Slowest relaxation of exchange of quanta between equally spaced levels

N particles react by
A + C ⇌ 2B, k = 3 forward, 1 back
A + D ⇌ B + C, k = 2 forward, 2 back
A + E ⇌ B + D, k = 2 forward, 6 back
A + E ⇌ 2C, k = 2 forward, 18 back
B + D ⇌ 2C, k = 1 forward, 3 back
B + E ⇌ C + D, k = 1 forward, 9 back
C + E ⇌ 2D, k = 1 forward, 3 back
at rates k·nn′/N, or k·n(n − 1)/N for like reactants. Bound the master equation's least nonzero decay rate Δ, over all compositions, as N → ∞.

All bounds are rounded outwards (lower ones down, upper ones up). The percentage width comes from the printed bounds.

Write dp/dt = −Hp/N. Detailed balance holds at A:B:C:D:E = 3:3:1:1:3, so H is similar to a sum of positive terms hᵢⱼ, one for each pair of particles. It conserves n(B) + 2n(C) + 3n(D) + 4n(E). Two particles: H = [[3,−2], [−3,2]] on AC,BB; H = [[2,−2], [−2,2]] on AD,BC; H = [[4,−6,−36], [−2,7,−6], [−2,−1,42]] on AE,BD,CC; H = [[1,−9], [−1,9]] on BE,CD; H = [[1,−6], [−1,6]] on CE,DD; and H = 0 on any other pair. So a pair term has norm at most 43.886.

Upper bounds. The fractions obey a′ = −3ac − 2ad − 4ae + b² + 2bc + 6bd + 18c², b′ = 6ac + 2ad + 2ae − 2b² − 2bc − 7bd − be + 3c² + 9cd, c′ = −3ac + 2ad + 4ae + b² − 2bc + 2bd + be − 42c² − 9cd − ce + 3d², d′ = −2ad + 2ae + 2bc − 7bd + be + 3c² − 9cd + 2ce − 6d², e′ = −4ae + 6bd − be + 18c² + 9cd − ce + 3d². Near an equilibrium, linear observables are eigenfunctions up to an error of order 1/√N, so each nonzero eigenvalue x of the linearized dynamics is at least Δ. Among the species present, its matrix is minus the Jacobian. For absent species it is instead minus the rate matrix of one such particle in that background, which counts as lost when a reaction leaves two of them. A search for equilibria with low x gave these examples. By composition A:B:C:D:E,
1:0:0:0:0 has [[0,0,0,0,0], [0,0,0,0,0], [0,0,3,0,0], [0,0,0,2,0], [0,0,0,0,4]], x²(x − 2)(x − 3)(x − 4) = 0, so Δ ≤ 2.
0:0:0:0:1 has [[4,0,0,0,0], [0,1,0,0,0], [0,0,1,0,0], [0,0,0,0,0], [0,0,0,0,0]], x²(x − 1)²(x − 4) = 0, so Δ ≤ 1.
1:6:12:72:1296 has [[5364,−468,−441,−34,4], [−2808,1848,−714,−68,4], [−5292,−1428,2967,−338,2], [−2448,−816,−2028,1016,−32], [5184,864,216,−576,22]]/1387, so Δ ≤ 1.077.
3:3:1:1:3 has [[17,−14,−33,−12,12], [−14,24,−27,6,−3], [−11,−9,111,−9,−14], [−4,2,−9,48,−11], [12,−3,−42,−33,16]]/11, x²(1331x³ − 26136x² + 147488x − 240464) = 0, so Δ ≤ 2.904.
3:6:4:8:48 has [[220,−68,−147,−30,12], [−136,136,−102,0,0], [−196,−68,477,−30,−14], [−80,0,−60,180,−20], [192,0,−168,−120,22]]/69, x²(14283x³ − 214245x² + 947118x − 1264120) = 0, so Δ ≤ 2.591.

Lower bounds. H² sums products of pair terms that coincide (≥ 0), share one particle (T) or are disjoint (R ≥ 0). If T + tR ≥ κH for n particles and some fixed t, averaging over the n-subsets of N particles gives T + tR(n − 3)/(N − 3) ≥ κH(N − 2)/(n − 2). For large N the left side is at most H², so Δ ≥ κ/(n − 2). For n = 3, κ is the least generalized eigenvalue away from the zero mode. On the classes of connected states on which H acts:
AAC,ABB: H = [[6,−2], [−6,2]], T = [[18,−6], [−18,6]], κ = 3
AAD,ABC,BBB: H = [[4,−2,0], [−4,5,−6], [0,−3,6]], T = [[8,−10,12], [−20,28,−36], [12,−18,24]], κ² − 6κ + 2 = 0, κ = 3 − √7
AAE,ABD,ACC,BBC: H = [[8,−6,−36,0], [−4,9,−6,−4], [−4,−1,48,−2], [0,−2,−6,6]], T = [[32,−36,−360,96], [−24,44,48,−32], [−40,8,594,−94], [32,−16,−282,30]], 7κ³ − 119κ² − 16κ + 1922 = 0, κ = −3.698
ABE,ACD,BBD,BCC: H = [[5,−9,−12,−36], [−1,14,−2,−4], [−2,−3,16,−6], [−2,−2,−2,46]], T = [[20,27,−102,−108], [3,106,−30,−176], [−17,−45,154,−66], [−6,−88,−22,350]], 269κ³ − 6233κ² + 41851κ − 65371 = 0, κ = 2.233
ACE,ADD,BBE,BCD,CCC: H = [[8,−6,−2,−6,−108], [−1,10,0,−2,0], [−3,0,4,−9,0], [−2,−4,−2,18,−18], [−2,0,0,−1,126]], T = [[182,−42,−2,12,−9504], [−7,56,6,−42,144], [−3,54,10,−90,486], [4,−84,−20,215,−1710], [−176,16,6,−95,10584]], 293κ⁴ − 29495κ³ + 425052κ² − 1420475κ + 232823 = 0, κ = 0.1727
ADE,BCE,BDD,CCD: H = [[6,−2,−12,−36], [−2,4,−6,−18], [−2,−1,20,−6], [−2,−1,−2,60]], T = [[28,36,−168,−648], [36,19,−42,−864], [−28,−7,266,−168], [−36,−48,−56,1680]], 11κ³ − 438κ² + 3044κ + 10808 = 0, κ = −2.553
AEE,BDE,CCE,CDD: H = [[8,−6,−36,0], [−4,8,−6,−18], [−4,−1,44,−6], [0,−1,−2,24]], T = [[32,−30,−216,324], [−20,35,90,−360], [−24,15,242,−348], [12,−20,−116,384]], 17κ³ − 390κ² + 1650κ − 1925 = 0, κ = 2.209
BEE,CDE,DDD: H = [[2,−9,0], [−2,10,−18], [0,−1,18]], T = [[2,−18,162], [−4,39,−378], [2,−21,216]], κ² − 13κ + 3 = 0, κ = (13 − √157)/2
CEE,DDE: H = [[2,−6], [−2,6]], T = [[2,−6], [−2,6]], κ = 1
That proves nothing.
For n = 4, t = 1, κ is the least generalized eigenvalue away from the zero mode. On the worst classes of connected states on which H acts:
AAAE,AABD,AACC,ABBC,BBBB: H = [[12,−6,−36,0,0], [−6,11,−6,−4,0], [−6,−1,54,−2,0], [0,−4,−12,9,−12], [0,0,0,−3,12]], T + R = [[96,−72,−720,96,0], [−72,96,96,−52,48], [−120,16,1260,−112,24], [96,−52,−672,116,−192], [0,12,36,−48,120]], 2κ⁴ − 83κ³ + 810κ² + 152κ − 18248 = 0, κ = −4.007
the 8 states connected to AAEE: κ = −1.485
ADEE,BCEE,BDDE,CCDE,CDDD: H = [[10,−2,−12,−36,0], [−2,6,−6,−18,0], [−4,−2,21,−6,−27], [−4,−2,−2,62,−18], [0,0,−1,−2,45]], T + R = [[88,72,−228,−864,972], [72,46,−60,−936,486], [−76,−20,354,−42,−1404], [−96,−104,−14,2036,−1746], [12,6,−52,−194,1692]], 133κ⁴ − 11147κ³ + 278812κ² − 1823646κ − 4470984 = 0, κ = −1.874
That proves nothing.

Lower bounds on Δ as n grows. Knabe's version uses only the n-particle gap ε and the pair term's norm, and the other columns are κ/(n − 2):
n | largest matrix | gap ε of H ≥ | Knabe (ε − 43.886)/(n − 2) | t = 0 | t = 1 | t = 100 | seconds
3 | 5 | 4.627 | none | fails (≈ −3.7) | fails (≈ −3.7) | fails (≈ −3.7) | 0.03
4 | 8 | 5.918 | none | fails (≈ −2.1) | fails (≈ −2.0) | fails (≈ −1.7) | 0.04
5 | 12 | 6.549 | none | fails (≈ −1.3) | fails (≈ −1.1) | fails (≈ −0.72) | 0.05
7 | 24 | 8.853 | none | fails (≈ −0.56) | fails (≈ −0.31) | 0.245 | 0.1
10 | 55 | 12.61 | none | fails (≈ −0.034) | 0.197 | 0.423 | 0.3
15 | 150 | 15.46 | none | 0.371 | 0.489 | 0.489 | 2

So 0.489 ≤ Δ ≤ 1, a width of 51% of the upper bound. A worst state (uncertified) at n = 15, t = 100 has mean composition ≈0:4:<1:7:89%, against 0:0:0:0:100% for the best equilibrium above.